Lowest level of a nonomino with free and repulsive walls

A B · ·
C D E ·
F G H I

In the union of these 9 unit squares, a particle has the energy ∫|∇ψ|² + ∮αψ², so that ∂ψ/∂n + αψ = 0 on the boundary. Here α = 0.5 along the top of AB, the right of E and the top of I; and α = 0 (free, or Neumann) on every other wall. Bound the lowest eigenvalue λ, in the continuum. Also bound s = ∫ψ² over the walls with α = 0.5, for the normalized ground state.

Bounds are rounded outwards (lower ones down, upper ones up). Gaps and the bounds on s come from the printed numbers.

A constant ψ gives λ ≤ (0.5×4)/9 = 2/9. Along a straight run of squares, the energy per unit probability is at least the lowest level of an interval with the same length and end coefficients.

direction | runs | length | α at the ends | level ≥
along x | AB | 2 | 0, 0 | 0
along x | CDE | 3 | 0, 0.5 | 0.1085
along x | FGHI | 4 | 0, 0 | 0
along y | ACF, BDG | 3 | 0, 0.5 | 0.1085
along y | EH | 2 | 0, 0 | 0
along y | I | 1 | 0, 0.5 | 0.4267

No square's two runs are cheaper than H's, so slicing gives only λ ≥ 0.

From above, try a piecewise bilinear ψ with these corner values:

11 11 11  ·  ·
16 16 15 12  ·
19 18 16 12 10
20 19 17 14 13

Summed over A to I, ∫|∇ψ|² = (150 + 124 + 40 + 28 + 76 + 12 + 30 + 88 + 52)/6 = 100 and ∫ψ² = (6636 + 6382 + 10732 + 9520 + 6844 + 13002 + 11040 + 7876 + 5428)/36 = 6455/3. The integral of ψ² is 1522/3 where α = 0.5. So λ ≤ 1061/6455 ≤ 0.1644.

Hersch's method gives each shared edge its own number p, and adds p∫ψ² over that edge to the energy on one side and −p∫ψ² on the other, which changes nothing in total. Each square then separates into intervals with these Robin coefficients at their ends (α at walls), and λ is at least the lowest square's level. The table gives each interval's two coefficients and its ground state, with rounded constants and coordinates measured within the square, and adds up the exact levels, each rounded down.

square | x ends: ground state | y ends: ground state | level ≥
A | (0, 0.029): cos(0.169x) | (−0.238, 0.5): cos(0.363y + 0.58) | 0.0287 + 0.1314 = 0.1601
B | (−0.029, 0): cosh(0.171(1−x)) | (−0.195, 0.5): cos(0.434y + 0.42) | −0.0293 + 0.1881 = 0.1588
C | (0, 0.049): cos(0.220x) | (−0.098, 0.238): cos(0.334y + 0.29) | 0.0482 + 0.1114 = 0.1596
D | (−0.049, 0.117): cos(0.247x + 0.20) | (−0.078, 0.195): cos(0.313y + 0.24) | 0.0608 + 0.0979 = 0.1587
E | (−0.117, 0.5): cos(0.536x + 0.21) | (−0.122, 0): cosh(0.357(1−y)) | 0.2871 − 0.1272 = 0.1599
F | (0, 0.066): cos(0.254x) | (0, 0.098): cos(0.308y) | 0.0645 + 0.0948 = 0.1593
G | (−0.066, 0.163): cos(0.289x + 0.22) | (0, 0.078): cos(0.276y) | 0.0835 + 0.0760 = 0.1595
H | (−0.163, 0.246): cos(0.204x + 0.67) | (0, 0.122): cos(0.342y) | 0.0417 + 0.1171 = 0.1588
I | (−0.246, 0): cosh(0.517(1−x)) | (0, 0.5): cos(0.653y) | −0.2676 + 0.4267 = 0.1591

Hence λ ≥ 0.1587, set by D. Subdividing tightens this. Each row below uses the optimal p on its grid for the lower bound, and Rayleigh–Ritz with piecewise biquadratic functions for the upper one. Graded parts grow as 1:3:5:… from both ends.

parts per side | numbers p | functions | lower | upper | gap/upper | time
1 | 11 | 51 | 0.15940 | 0.16006 | 0.41% | 5 ms
2 equal | 58 | 173 | 0.15978 | 0.16002 | 0.15% | 10 ms
4 graded | 260 | 633 | 0.159928 | 0.159999 | 0.044% | 20 ms
8 graded | 1096 | 2417 | 0.159977 | 0.159997 | 0.013% | 60 ms
16 graded | 4496 | 9441 | 0.1599915 | 0.1599964 | 0.0031% | 0.3 s

If α = 0.5 is changed to β, the old ground state shows that the new level is at most 0.1599964 + (β − 0.5)s.

β | lower | upper | hence
0.25 | 0.093484 | 0.093487 | s ≤ 0.267
0.45 | 0.14835 | 0.14836 | s ≤ 0.233
0.55 | 0.17091 | 0.17093 | s ≥ 0.218
0.75 | 0.20862 | 0.20865 | s ≥ 0.194

The best biquadratic trial state has s = 0.226, with 48.6% along the top of AB, 27.7% along the right of E and 23.7% along the top of I.